Free energy of the spin-½ XY antiferromagnet on the sodalite net at T = 3

The infinite sodalite net has sites A to F in each cell (x,y,z). The bonds are A–B, A–C, A–D(1,0,0), A–E(0,0,−1), B–C(0,1,0), B–D, B–F(0,0,−1), C–E, C–F(1,0,0), D–E(0,1,0), D–F, E–F and their translates, where a bare letter means cell 0. Each site has Pauli matrices X, Y, Z, and H is the sum of XᵢXⱼ + YᵢYⱼ over bonds. Bound f = −T ln tr e^(−H/T) per site.

Bounds are rounded outwards (lower ones down, upper ones up). Gaps and their scale Δ come from the printed numbers, and Δ is rounded up.

Cover the lattice with copies of a tile of N sites. The product of their Gibbs states gives Nf ≤ −T ln tr e^(−H_tile/T) + ⟨cut bonds⟩ (Gibbs–Bogoliubov). For a lower bound, put bonds related by H's symmetries in one class, and divide each coupling in the tile by the share of its class that the tiles keep. H is then the mean of that tiling's symmetric images, and as f is concave in H, Nf is at least the scaled tile's free energy.

The tile 1 = A, 2 = B, 3 = C, 4 = D, 5 = E, 6 = F has these levels, with Sᶻ = ΣZᵢ/2.
Sᶻ = 0: −8, −4 (×4), −2 (×4), 0 (×2), 2 (×4), 4 (×4), 8
Sᶻ = ±1: −4√3, −2√3 (×4), 0 (×5), 2√3 (×4), 4√3
Sᶻ = ±2: on ↑↑↑↑↑↓, ↑↑↑↑↓↑, ↑↑↑↓↑↑, ↑↑↓↑↑↑, ↑↓↑↑↑↑, ↓↑↑↑↑↑, [0, 2, 2, 0, 0, 0; 2, 0, 0, 2, 0, 0; 2, 0, 0, 0, 2, 0; 0, 2, 0, 0, 0, 2; 0, 0, 2, 0, 0, 2; 0, 0, 0, 2, 2, 0] gives −4, −2 (×2), 2 (×2), 4
Sᶻ = ±3: 0
The trace is e^(8/3) + 2e^(2.31) + 6e^(4/3) + 8e^(1.15) + 8e^(2/3) + … ≈ 120.74, and the cut bonds average zero, so f ≤ −2.3968. Scaling 1–2, 1–3, 2–4, 3–5, 4–6, 5–6 by 2 makes the trace e^(16/3) + 2e^(4.62) + 6e^(8/3) + 8e^(2.31) + 8e^(4/3) + … ≈ 624.5, so f ≥ −3.2185.

These are the bounds from the most compact tiles found, with times that leave out that search.
N | bonds kept | f ≥ | f ≤ | time
6 | 6 of 12 | −3.2185 | −2.3968 | 0.02 s
12 | 15 of 24 | −3.0516 | −2.4815 | 2 s

Now order the sites by z, then y, then x, then letter. Give each a shield, a few earlier sites, and let h be its bonds to earlier sites. By strong subadditivity, f is at least the mean over sites of ⟨h⟩ − T[S(site and shield) − S(shield)]. Each term alone is at least −T ln λmax(R), where R is e^(−h/T) traced over the site.
A has the earlier neighbour E(0,0,−1), and R = 2.231. Its shield then grows by B(0,−1,0), F(0,0,−1), F(1,0,−1), A(−1,0,0).
B has the earlier neighbours A, F(0,0,−1), and R has eigenvalues 2.000, 2.478 (×2), 2.957. Its shield then grows by A(−1,0,0), E(0,1,−1), C(−1,0,0).
C has the earlier neighbours A, B(0,−1,0), and R has eigenvalues 2.000, 2.478 (×2), 2.957. Its shield then grows by D(0,−1,0), D(1,−1,0), C(−1,0,0).
D has the earlier neighbours B, A(−1,0,0), and R has eigenvalues 2.000, 2.478 (×2), 2.957. Its shield then grows by C(−1,0,0), C, D(0,−1,0).
E has the earlier neighbours C, D(0,−1,0), and R has eigenvalues 2.000, 2.478 (×2), 2.957. Its shield then grows by D, C(−1,0,0), F(0,−1,0).
F has the earlier neighbours E, D, C(−1,0,0), and R has eigenvalues 2.231 (×4), 2.744 (×2), 3.773 (×2). Its shield then grows by E(−1,0,0), F(−1,0,0).
So −(1/2) ln(2.231 × 2.957 × 2.957 × 2.957 × 2.957 × 3.773) gives f ≥ −3.24. The Markov entropy decomposition instead minimizes that mean over density matrices that agree wherever their images under H's symmetries overlap, with shields grown to k sites. Its gap to the best tiling's f ≤ −2.4815 is given relative to Δ = 0.680, the most that the best lower bound lets f lie below −T ln 2.
k | unknown averages | f ≥ | gap/Δ | time
1 | 14 | −2.9923 | 75% | 0.3 s
2 | 16 | −2.9189 | 64% | 0.3 s
3 | 55 | −2.8187 | 50% | 0.5 s
4 | 204 | −2.7818 | 44% | 2 s
5 | 1195 | −2.7585 | 41% | 16 s

These are some uncertified averages in the density matrices that attain those bounds, with a dash where none of them holds the sites.
average | k = 1 | k = 2 | k = 5
⟨XX⟩ on A, B | −0.421 | −0.409 | −0.346
⟨XX⟩ on A, B(0,−1,0) | 0.569 | 0.387 | 0.185
⟨XX⟩ on E(0,0,−1), B(0,−1,0) | – | −0.590 | −0.172
⟨XX⟩ on A, F(0,0,−1) | 0.572 | 0.578 | 0.218

With translations as the only lattice symmetry, k = 4 gives −2.7949. For comparison, the high-temperature series −T ln 2 − 2T⁻¹ + (4/3)T⁻³ is no bound. It is set beside the bounds on f here.
T | k = 4 ≥ | tiles ≤ | series
12 | −8.486 | −8.421 | −8.484
6 | −4.498 | −4.365 | −4.486
3 | −2.782 | −2.481 | −2.697
3/2 | −2.367 | −1.761 | −1.978
3/4 | −2.380 | −1.583 | −0.026